A particle in a polyiamond of 43 triangles

·· ·· ·· ▲A ·· ·· ·· ▲B ·· ··
▲C ·· ▲D ▼E ▲F ▼G ▲H ▼I ▲J ▼K
▼L ▲M ▼N ▲O ▼P ▲Q ▼R ▲S ▼T ··
▲U ▼V ▲W ▼X ▲Y ▼Z ▲a ▼b ▲c ··
▼d ▲e ▼f ▲g ▼h ▲i ▼j ▲k ▼l ··
·· ▼m ·· ▼n ▲o ▼p ·· ▼q ·· ··

These equilateral triangles of side 1 are joined along their common edges. Bound the lowest eigenvalue λ₁ of the continuum −∇² with hard walls. Which corners limit the accuracy?

Bounds are rounded outwards (lower ones down, upper ones up), and the tabulated levels μ are rounded down. Gaps come from the printed bounds.

The area is 43√3/4, so Faber–Krahn gives λ₁ ≥ 0.9757. Along the three lattice directions, chord lengths ℓ are at most (5, 5, 5) in P, Q, W, Z, a, f, g and j; (5, 5, 4) in F, M, O, R, S, V, X, Y, b, h and i; (5, 4, 4) in E, G, H and N. Each chord costs at least π²/ℓ², |∇ψ|² is 2/3 of the three squared derivatives' sum, and no triangle, listed or not, has a smaller Σ1/ℓ² than the first, so λ₁ ≥ (2π²/3)(1/25 + 1/25 + 1/25) ≥ 0.7895.

Crouzeix–Raviart functions are linear on each triangle and match only at edge midpoints. Their lowest level μ obeys μu = 16u − 4s, where s sums u over the other edges of an edge's two triangles. By Collatz–Wielandt, the largest s/u for any positive u on the 53 inner edges bounds μ from below:

edge | u | s | s/u ≤
AE | 19 | 27 + 41 = 68 | 3.579
BI | 15 | 34 + 21 = 55 | 3.667
CL | 8 | 29 | 3.625
DE | 27 | 19 + 41 + 41 = 101 | 3.741
DN | 41 | 27 + 52 + 73 = 152 | 3.708
EF | 41 | 19 + 27 + 39 + 68 = 153 | 3.732
FG | 39 | 41 + 68 + 35 = 144 | 3.693
FP | 68 | 41 + 39 + 86 + 88 = 254 | 3.736
GH | 35 | 39 + 34 + 56 = 129 | 3.686
HI | 34 | 15 + 35 + 56 + 21 = 127 | 3.736
HR | 56 | 35 + 34 + 80 + 60 = 209 | 3.733
IJ | 21 | 15 + 34 + 11 + 18 = 78 | 3.715
JK | 11 | 21 + 18 = 39 | 3.546
JT | 18 | 21 + 11 + 35 = 67 | 3.723
LM | 29 | 8 + 52 + 48 = 108 | 3.725
MN | 52 | 41 + 29 + 48 + 73 = 191 | 3.674
MV | 48 | 29 + 52 + 34 + 64 = 179 | 3.730
NO | 73 | 41 + 52 + 86 + 92 = 271 | 3.713
OP | 86 | 68 + 73 + 92 + 88 = 321 | 3.733
OX | 92 | 73 + 86 + 86 + 98 = 343 | 3.729
PQ | 88 | 68 + 86 + 80 + 95 = 329 | 3.739
QR | 80 | 56 + 88 + 95 + 60 = 299 | 3.738
QZ | 95 | 88 + 80 + 99 + 88 = 355 | 3.737
RS | 60 | 56 + 80 + 35 + 53 = 224 | 3.734
ST | 35 | 18 + 60 + 53 = 131 | 3.743
Sb | 53 | 60 + 35 + 66 + 37 = 198 | 3.736
UV | 34 | 48 + 15 + 64 = 127 | 3.736
Ud | 15 | 34 + 21 = 55 | 3.667
VW | 64 | 48 + 34 + 86 + 68 = 236 | 3.688
WX | 86 | 92 + 64 + 68 + 98 = 322 | 3.745
Wf | 68 | 64 + 86 + 45 + 59 = 254 | 3.736
XY | 98 | 92 + 86 + 99 + 89 = 366 | 3.735
YZ | 99 | 95 + 98 + 89 + 88 = 370 | 3.738
Yh | 89 | 98 + 99 + 68 + 68 = 333 | 3.742
Za | 88 | 95 + 99 + 66 + 69 = 329 | 3.739
ab | 66 | 53 + 88 + 69 + 37 = 247 | 3.743
aj | 69 | 88 + 66 + 59 + 45 = 258 | 3.740
bc | 37 | 53 + 66 + 16 = 135 | 3.649
cl | 16 | 37 + 22 = 59 | 3.688
de | 21 | 15 + 45 + 18 = 78 | 3.715
ef | 45 | 68 + 21 + 18 + 59 = 166 | 3.689
em | 18 | 21 + 45 = 66 | 3.667
fg | 59 | 68 + 45 + 68 + 38 = 219 | 3.712
gh | 68 | 89 + 59 + 38 + 68 = 254 | 3.736
gn | 38 | 59 + 68 + 14 = 141 | 3.711
hi | 68 | 89 + 68 + 59 + 38 = 254 | 3.736
ij | 59 | 69 + 68 + 38 + 45 = 220 | 3.729
ip | 38 | 68 + 59 + 14 = 141 | 3.711
jk | 45 | 69 + 59 + 22 + 18 = 168 | 3.734
kl | 22 | 16 + 45 + 18 = 79 | 3.591
kq | 18 | 45 + 22 = 67 | 3.723
no | 14 | 38 + 14 = 52 | 3.715
op | 14 | 38 + 14 = 52 | 3.715

So μ ≥ 16 − 4×161/43 = 44/43, from WX. Liu's bound 1/λ₁ ≤ 1/μ + (0.1893h)² allows for what such functions miss on triangles of side h. With h = 1 it gives λ₁ ≥ 0.9870. From above, take a continuous piecewise linear ψ with these values on the lattice with h = 1/2, where dots lie on the wall:

                 ·               ·
               ·   ·           ·   ·
     ·       ·   2   ·   ·   ·   2   ·   ·   ·
   ·   ·   ·   5   7   7   7   5   3   1   ·
 ·   1   ·   7  11  13  13  11   7   3   ·
   ·   3   8  13  17  18  16  12   6   ·
     ·   7  13  18  20  19  15   9   ·
   ·   5  11  16  19  20  17  12   6   ·
 ·   3   7  12  16  17  16  13   8   3   ·
   ·   3   6   9  12  12  10   6   3   ·
     ·   2   ·   6   8   6   ·   2   ·
       ·   ·   ·   3   3   ·   ·   ·
         ·       ·   ·   ·       ·

With Σψ² = 7401 and Σψψ′ = 20446 over neighbouring pairs, λ₁ ≤ 32(22203 − 20446)/(22203 + 20446) ≤ 1.319. On finer meshes, the same two methods give:

h | edges | μ | lower | upper | gap/upper | time
1/2 | 235 | 1.1724 | 1.160 | 1.308 | 11% | 20 ms
1/4 | 986 | 1.2073 | 1.204 | 1.258 | 4.3% | 20 ms
1/8 | 4036 | 1.221 | 1.220 | 1.241 | 1.7% | 70 ms
1/16 | 16328 | 1.226717 | 1.2265 | 1.2346 | 0.66% | 1.1 s (also bounding λ₂ to λ₅)

The finest mesh also proves λ₂ ≥ ρ = 2.84. For a normalized trial state u of energy Λ < ρ and a field σ with div σ = −Λu, let η² = ∫|σ − ∇u|². Lehmann–Goerisch gives 1/λ₁ ≤ 1/Λ + ρη²/(Λ²(ρ − Λ)).

degree | triangles | η² | lower | upper Λ | gap/upper | time
2 | 172 | 0.0151 | 1.214 | 1.2412 | 2.2% | 10 ms
4 | 172 | 0.00372 | 1.2262 | 1.23283 | 0.54% | 30 ms
2 | 332, graded | 0.0020 | 1.2287 | 1.2323 | 0.29% | 20 ms
4 | 492, graded | 1.8×10⁻⁵ | 1.230491 | 1.230523 | 0.0026% | 70 ms

At a corner of angle θ, ψ grows as r to the power 180°/θ. With degree 4 and no grading, the small triangles that touch singular corners hold these shares of η²:

corner shared by | angle | exponent | share
ijkpq | 300° | 3/5 | 34.1%
efgmn | 300° | 3/5 | 31.3%
CDLMN | 300° | 3/5 | 18.2%
STbc | 240° | 3/4 | 5.9%
LMUV | 240° | 3/4 | 3.6%
AEFG | 240° | 3/4 | 3.5%
BGHI | 240° | 3/4 | 2.4%
BIJK | 240° | 3/4 | 0.6%
the other five together | – | – | 0.1%

The rest of the mesh holds 0.3%.